Weighted clusters for the transverse-field Ising ferromagnet on the bilayer honeycomb lattice, J = (−1, −1), h = 2.5

Spins 1/2 with Pauli matrices X, Y, Z sit on the infinite bilayer honeycomb lattice. Its 2D cell has four sites (A1 to A4), and A2(−1,0) is A2 shifted by (−1,0) cells. Each cell's eight bonds form two symmetry classes:
class 1, J₁ = −1: A1–A2, A1–A2(−1,0), A1–A2(0,−1), A3–A4, A3–A4(1,0), A3–A4(0,1) (in a layer, making separate nets)
class 2, J₂ = −1: A1–A4, A2–A3 (rungs, making dimers)
H = Σ J ZᵢZⱼ − h Σ Xᵢ counts each bond once, with h = 2.5. Bound the ground-state energy per site, e.

Bounds are rounded outwards (lower ones down, upper ones up). Unless stated otherwise, gaps and percentages come from the printed numbers.

Let z₁, z₂ be the means of ⟨ZZ⟩ over each class and x that of ⟨X⟩ over the sites. Then e = −1.5 z₁ − 0.5 z₂ − 2.5 x. A site's X term anticommutes with its half of its bonds, of norm 2. Their squares add, so e ≥ −√(2.5² + 2²) ≥ −3.2016.

Any state bounds e from above. These repeat a unit along the given cell vectors, perhaps with commuting or disjoint gates on top, so that interval arithmetic can evaluate them on the infinite lattice.
optimized unit | repeated by | e ≤
four unentangled spins | (1,0) (0,1) | −2.7812
four spins with 8 commuting gates exp(−iθSᶻSᶻ), one a bond, in local axes | (1,0) (0,1) | −2.8071
one 16-site cluster | (2,0) (0,2) | −2.8014
one 12-site cluster joined by three 4-site gates | (1,1) (1,−2) | −2.8100

For Anderson's cluster bound, spread one cell's total couplings, −6 for z₁, −2 for z₂ and −10 for x, over the matching terms in a cluster, to make an operator W. Averaged over its symmetry copies, ⟨W⟩ = 4e in the ground state, so e ≥ λ/4 for its lowest eigenvalue λ. The weights can be tuned, and other terms added with weights that cancel over equivalent places, since neither changes that average. These are six of 38 clusters tried with tuned weights, each the best trade-off of bound and simplicity in its size range, except IV, picked as a weaker contrast:
I, A1 with its four neighbours: A1, A4, A2, A2(−1,0), A2(0,−1)
II, A1 with its four neighbours and two further sites: A1, A2, A4, A2(−1,0), A2(0,−1), A3(−1,0), A3(0,−1)
III, a class-2 bond with its six neighbours: A1, A4, A2, A3, A2(−1,0), A2(0,−1), A3(−1,0), A3(0,−1)
IV, an octagon: A1, A2, A3, A4(1,0), A3(1,−1), A4(1,−1), A1(1,−1), A2(0,−1)
V, A1 with its four neighbours and six further sites: A1, A2, A4, A2(−1,0), A2(0,−1), A3(−1,0), A3(0,−1), A1(1,−1), A1(−1,1), A1(−1,0), A1(0,−1)
VI, A1 with its four neighbours and eight further sites: A1, A2, A4, A2(−1,0), A2(0,−1), A3(−1,0), A3(0,−1), A1(1,−1), A1(−1,1), A1(−1,0), A1(0,−1), A1(1,0), A1(0,1)

The table has certified lower bounds on e, with the number of free weights in brackets. The gap is from a row's best bound to the best trial state's energy, relative to that energy's magnitude, 2.8100.
cluster | sites | bonds by class | equal weights | tuned weights | added pair terms | added three-site terms | gap | seconds
I | 5 | 3+1 | −3.0392 | −2.9001 (2) | none free | none free | 3.2% | 0.1
II | 7 | 5+3 | −2.9442 | −2.8717 (7) | −2.8599 (28) | −2.8570 (124) | 1.7% | 1
III | 8 | 6+4 | −2.9279 | −2.8576 (2) | −2.8554 (4) | −2.8552 (11) | 1.6% | 0.5
IV | 8 | 6+2 | −2.9267 | −2.9267 (2) | −2.9267 (10) | −2.9267 (42) | 4.2% | 0.2
V | 11 | 9+3 | −2.9694 | −2.8396 (11) | −2.8266 (66) | not run | 0.59% | 15
VI | 13 | 11+3 | −2.9813 | −2.8342 (13) | not run | not run | 0.86% | 9
On V, tuned weights close 81% of the gap from −2.9694 and added pair terms 8.2%. The 7 sites of II beat the 8 of IV by 0.0697.

Number the sites of V from 1 to 11. Each row's terms share its weight evenly.
for | terms | equal weight | mean in a ground state of that W | tuned weight
z₁ | 1–2 | −2/3 | 0.479 | −0.8
z₁ | 1–4, 1–5 | −4/3 | 0.673 | −2.9
z₁ | 3–6, 3–7 | −4/3 | 0.607 | −0.6
z₁ | 4–9, 5–8 | −4/3 | 0.461 | −0.8
z₁ | 4–10, 5–11 | −4/3 | 0.461 | −0.9
z₂ | 1–3 | −2/3 | 0.690 | −1.1
z₂ | 4–6, 5–7 | −4/3 | 0.608 | −0.9
x | 1 | −10/11 | 0.531 | −3.2
x | 2 | −10/11 | 0.865 | −0.4
x | 3 | −10/11 | 0.601 | −1
x | 4, 5 | −20/11 | 0.588 | −3.7
x | 6, 7 | −20/11 | 0.707 | −0.9
x | 8, 9 | −20/11 | 0.875 | −0.4
x | 10, 11 | −20/11 | 0.875 | −0.4
Equal weights let x be 0.531 on site 1 but 0.875 on the equivalent site 10. Tuning gives these two terms the weights −3.2 and −0.20, and both means become 0.732 in a mixture of the tuned W's lowest states. With these rounded weights, interval Cholesky factorization proves W ≥ −11.3603, so e ≥ −2.8401. The table's −2.8396 comes from a separate certificate, with the weights tuned to seven decimals.

That optimum still tells apart operators that the lattice makes equivalent. Added terms equalize the sets (a), (b) and (c) in turn, each the best of up to four tried, using 16 of the 55 further free weights.
set | added terms | mean just before its turn | weight
(a) | Z₁Z₈, Z₁Z₉ | 0.438 | 0.097
(a) | Z₁Z₁₀, Z₁Z₁₁ | 0.438 | 0.115
(a) | Z₂Z₄, Z₂Z₅ | 0.465 | 0.372
(a) | Z₄Z₅ | 0.436 | −1.532
(a) | Z₆Z₇ | 0.465 | 0.329
(a) | Z₉Z₁₀, Z₈Z₁₁ | 0.516 | 0.652
(a) | Z₁₀Z₁₁ | 0.473 | −0.033
(b) | Y₁Y₈, Y₁Y₉ | −0.028 | 0.038
(b) | Y₁Y₁₀, Y₁Y₁₁ | −0.028 | 0.052
(b) | Y₂Y₄, Y₂Y₅ | −0.013 | 0.275
(b) | Y₄Y₅ | −0.038 | −0.706
(b) | Y₆Y₇ | −0.015 | 0.152
(b) | Y₉Y₁₀, Y₈Y₁₁ | 0.001 | 0.209
(b) | Y₁₀Y₁₁ | −0.016 | −0.02
(c) | Z₁Z₆, Z₁Z₇ | 0.462 | −0.12
(c) | Z₂Z₃ | 0.491 | 0.045
(c) | Z₃Z₄, Z₃Z₅ | 0.467 | −0.325
(c) | Z₇Z₈, Z₆Z₉ | 0.507 | 0.197
(c) | Z₆Z₁₀, Z₇Z₁₁ | 0.505 | 0.203
The 14 earlier weights are now −0.526, −2.268, −0.218, −1.49, −1.498, −0.555, −1.445, −2.123, −0.004, −0.638, −6.579, −0.287, −0.167, −0.202. With this rounding, W ≥ −11.3214, so e ≥ −2.8304, a gain of 0.0097. With unrounded weights, the three steps bring 41.7%, 30.7% and 27.6% of the gain. The table's −2.8266 comes from a separate certificate, with all 66 free weights tuned to seven decimals.

The best lower bound is the table's entry for V with added pair terms, whose certificate isn't printed. So −2.8266 ≤ e ≤ −2.8100, which is 0.0288 to 0.0454 below the unentangled state's −2.7812. Quantum Monte Carlo on 896 sites at temperature 1/10 gives an uncertified −2.8113 ± 0.0005, 92% of the way from the lower bound to the upper.
uncertified mean | optimum of cluster V | best trial state | difference × coefficient in e
z₁ | 0.5220 | 0.5611 | −0.0587
z₂ | 0.5227 | 0.5646 | −0.0210
x | 0.7129 | 0.6744 | 0.0963
The last column adds up to 0.0166, which is cluster V's gap.

Retuning cluster V, without added terms, at other values of h gives these bounds, beside its uncertified means:
h | e ≥ | z₁ | z₂ | x
1 | −2.1260 | 0.94 | 0.94 | 0.26
1.5 | −2.2865 | 0.85 | 0.85 | 0.39
2 | −2.5194 | 0.71 | 0.71 | 0.55
3 | −3.2416 | 0.33 | 0.33 | 0.86
3.5 | −3.6884 | 0.24 | 0.24 | 0.92
4.5 | −4.6331 | 0.15 | 0.15 | 0.96
Used as a trial state at another h, the original ground state has energy e + (−x)(h − 2.5), which can't be below that row's bound. Since e ≤ −2.8100, h = 3 gives x ≤ (−3.2416 + 2.8100)/(−0.5) ≤ 0.864 and h = 2 gives x ≥ (−2.5194 + 2.8100)/0.5 ≥ 0.581.